Ground state of 6 logarithmic charges on the interval (−2, 3) beside 3 fixed charges

6 classical unit charges move on the interval (−2, 3), with the pair energy −ln|x − x′|. Each also has the energy U(x) = −(1/2) ln|x + 2| − 5 ln|x| − ln|x − 3|, from a charge 1/2 fixed at −2, a charge 5 fixed at 0 and a charge 1 fixed at 3. Find the lowest energy E₀, and how many charges lie on each side of 0.

Bounds, including the cost of any other n, are rounded outwards (lower ones down, upper ones up). Gaps come from the printed bounds.

With the order fixed, and the number n of charges left of 0, every term is convex, so the energy lies above its tangent plane and a stationary point is that sector's minimum. Following Stieltjes, let y = Π(x − x_i). The force on x_i from the other mobile charges is y″/(2y′), and must equal U′ = −(1/2)/(x + 2) − 5/x − 1/(x − 3). So (x³ − x² − 6x)y″ + (13x² − 9x − 60)y′ vanishes at all 6 zeros of y, and is a multiple of y. The leading power fixes the factor as 108x + λ, with λ still free.

Moving 108xy to the left leaves a tridiagonal eigenvalue problem for λ:
1 ↦ −108x
x ↦ −95x² − 9x − 60
x² ↦ −80x³ − 20x² − 132x
x³ ↦ −63x⁴ − 33x³ − 216x²
x⁴ ↦ −44x⁵ − 48x⁴ − 312x³
x⁵ ↦ −23x⁶ − 65x⁵ − 420x⁴
x⁶ ↦ −84x⁶ − 540x⁵
The leading minors of λ minus this matrix, by the three-term recursion, are
λ
λ² + 9λ − 6480
λ³ + 29λ² − 18840λ − 129600
λ⁴ + 62λ³ − 35163λ² − 906840λ + 107697600
λ⁵ + 110λ⁴ − 51843λ³ − 3164688λ² + 434488320λ + 7716902400
λ⁶ + 175λ⁵ − 63173λ⁴ − 7680243λ³ + 878595840λ² + 52717046400λ − 1488652992000
λ⁷ + 259λ⁶ − 60893λ⁵ − 14352975λ⁴ + 877345488λ³ + 165824521920λ² − 2456766028800λ − 220890779136000

The last has 7 real roots. Each gives a y with a different n, as isolating its zeros in interval arithmetic shows, so every sector is covered. Σx and E use the unrounded zeros.
λ | Σx | zeros | n | E, at least
−283.051 | −8.654 | −1.973, −1.858, −1.659, −1.39, −1.068, −0.707 | 6 | −4.0957
−195.205 | −4.835 | −1.967, −1.829, −1.59, −1.265, −0.868, 2.685 | 5 | −17.6272
−112.521 | −1.24 | −1.959, −1.789, −1.491, −1.073, 2.281, 2.791 | 4 | −26.3430
−33.575 | 2.192 | −1.948, −1.726, −1.323, 1.881, 2.468, 2.84 | 3 | −30.621793
43.552 | 5.546 | −1.927, −1.606, 1.52, 2.118, 2.571, 2.87 | 2 | −30.6082
121.016 | 8.914 | −1.879, 1.217, 1.783, 2.263, 2.639, 2.89 | 1 | −26.2235
200.784 | 12.382 | 0.976, 1.487, 1.957, 2.366, 2.689, 2.905 | 0 | −17.0926
Each sector attains its E, so −30.621793 ≤ E₀ ≤ −30.621792, with n = 3. Any other n costs at least 0.013 more. For n = 3, y ≈ x⁶ − 2.192x⁵ − 10.71x⁴ + 17.07x³ + 41.88x² − 32.82x − 58.65.

Cluster bounds, for comparison. Averaging over all subsets of m charges, E is 30/(m(m − 1)) times the mean energy of a subset in the weaker field tU, with t = (m − 1)/5. The same equation gives a subset's minimum. The last column is the gap per pair, relative to the unit coupling.
m | t | best positions | minimum | factor | lower bound | gap
2 | 1/5 | −1.874, 2.675 | −3.166005 | 15 | −47.491 | 112%
3 | 2/5 | −1.877, 1.852, 2.802 | −7.56612 | 5 | −37.831 | 48%
4 | 3/5 | −1.93, −1.463, 2.081, 2.798 | −13.71487 | 5/2 | −34.288 | 24%
5 | 4/5 | −1.929, −1.551, 1.732, 2.415, 2.845 | −21.70727 | 3/2 | −32.561 | 13%